Quenched free energy of a disordered Ising ladder

Ising spins ± sit on an infinite two-leg ladder. A step adds a rung, with weight u if its spins are equal or v if not, times x and y for equal spins along the first and second leg. Steps are independently of type A with (u, v) = (1, 4), B with (u, v) = (4, 1) or C with (u, v) = (1, 1), with probabilities 1/2, 1/4 and 1/4, and x = 3 and y = 3 throughout. Bound γ = lim ⟨ln Z⟩/N = −βf per step.

Bounds are rounded outwards (lower ones down, upper ones up), as are the least and greatest ratios below. Gaps come from the printed numbers.

The state is the last rung, parallel or opposite. From the old state (row) to the new (column), the transfer matrices are A = [10 24; 6 40], B = [40 6; 24 10] and C = [10 6; 6 10].

By Jensen, averaging Z itself bounds γ from above: (1/2)A + (1/4)B + (1/4)C = [35 30; 21 50]/2 has the characteristic polynomial 2λ² − 85λ + 560 and top eigenvalue (85 + 3√305)/4 ≈ 34.3482, so γ ≤ 3.5366. Multiplying each type's matrix by some c > 0 only adds ⟨ln c⟩ to γ, but can improve this annealed bound (Morita). Annealing shifts the types' frequencies to 0.6165, 0.2682 and 0.1153, and c = (6, 7, 16) counters that. It gives [280 213; 168 355]/2, with eigenvalue (635 + 3√16529)/4 ≈ 255.1739, and subtracting (1/2) ln 6 + (1/4) ln 7 + (1/4) ln 16 leaves γ ≤ 3.4665. Such weights on runs of 2 and 3 steps give 3.464314 and 3.4642497. From below, ln Z is convex in the entries' logarithms, so each entry may be replaced by its geometric mean: [14.142 12; 8.4853 20] has eigenvalue 27.5783, and γ ≥ 3.3170.

End the product of matrices with the column e = (1, 1), which doesn't change γ. A step M after the k steps W multiplies Z by a weighted mean of the ratios of WMe's components to We's, whatever came earlier. So the mean logarithms of the least and greatest ratio bound γ.
k = 0: Ae = (34, 46): 34 to 46; Be = (46, 34): 34 to 46; Ce = (16, 16): 16. So (3/4) ln 34 + (1/4) ln 16 ≤ γ ≤ (3/4) ln 46 + (1/4) ln 16, or 3.337 ≤ γ ≤ 3.565.
k = 1: AAe = (1444, 2044): 722/17 to 1022/23; ABe = (1276, 1636): 818/23 to 638/17; ACe = (544, 736): 16; BAe = (1636, 1276): 818/23 to 638/17; BBe = (2044, 1444): 722/17 to 1022/23; BCe = (736, 544): 16; CAe = (616, 664): 77/2 to 83/2; CBe = (664, 616): 77/2 to 83/2; CCe = (256, 256): 16. So 3.441 ≤ γ ≤ 3.484.
k = 2: AAAe = (63496, 90424): 43.972 to 44.239; AABe = (52024, 73096): 35.761 to 36.028; AACe = (23104, 32704): 16; ABAe = (46984, 60856): 36.821 to 37.199; ABBe = (55096, 70024): 42.801 to 43.179; ABCe = (20416, 26176): 16; ACAe = (22096, 30256): 1381/34 to 1891/46; ACBe = (21424, 28624): 1789/46 to 1339/34; ACCe = (8704, 11776): 16; BAAe = (70024, 55096): 42.801 to 43.179; BABe = (60856, 46984): 36.821 to 37.199; BACe = (26176, 20416): 16; BBAe = (73096, 52024): 35.761 to 36.028; BBBe = (90424, 63496): 43.972 to 44.239; BBCe = (32704, 23104): 16; BCAe = (28624, 21424): 1789/46 to 1339/34; BCBe = (30256, 22096): 1381/34 to 1891/46; BCCe = (11776, 8704): 16; CAAe = (26704, 29104): 3338/77 to 3638/83; CABe = (22576, 24016): 3002/83 to 2822/77; CACe = (9856, 10624): 16; CBAe = (24016, 22576): 3002/83 to 2822/77; CBBe = (29104, 26704): 3338/77 to 3638/83; CBCe = (10624, 9856): 16; CCAe = (10144, 10336): 317/8 to 323/8; CCBe = (10336, 10144): 317/8 to 323/8; CCCe = (4096, 4096): 16. The unrounded ratios give 3.4601 ≤ γ ≤ 3.4679.

Gaps are relative to the plain annealed bound's excess over the last row's midpoint, 0.0724.
k | sequences | γ ≥ | γ ≤ | gap | time
2 | 27 | 3.4601 | 3.4679 | 11% | <0.01 s
3 | 81 | 3.4635 | 3.4649 | 1.9% | <0.01 s
4 | 243 | 3.46411 | 3.46437 | 0.36% | <0.01 s
5 | 729 | 3.464222 | 3.464270 | 0.066% | <0.01 s
6 | 2,187 | 3.4642427 | 3.4642513 | 0.012% | 0.01 s
7 | 6,561 | 3.4642464 | 3.4642481 | 0.0023% | 0.04 s
8 | 19,683 | 3.46424714 | 3.46424743 | 0.00040% | 0.1 s

The periodic chain ABCA grows at 3.4490 per step, below γ. Long pure stretches, with eigenvalues 25 + 3√41, 25 + 3√41 and 16, give 3.5348, above γ.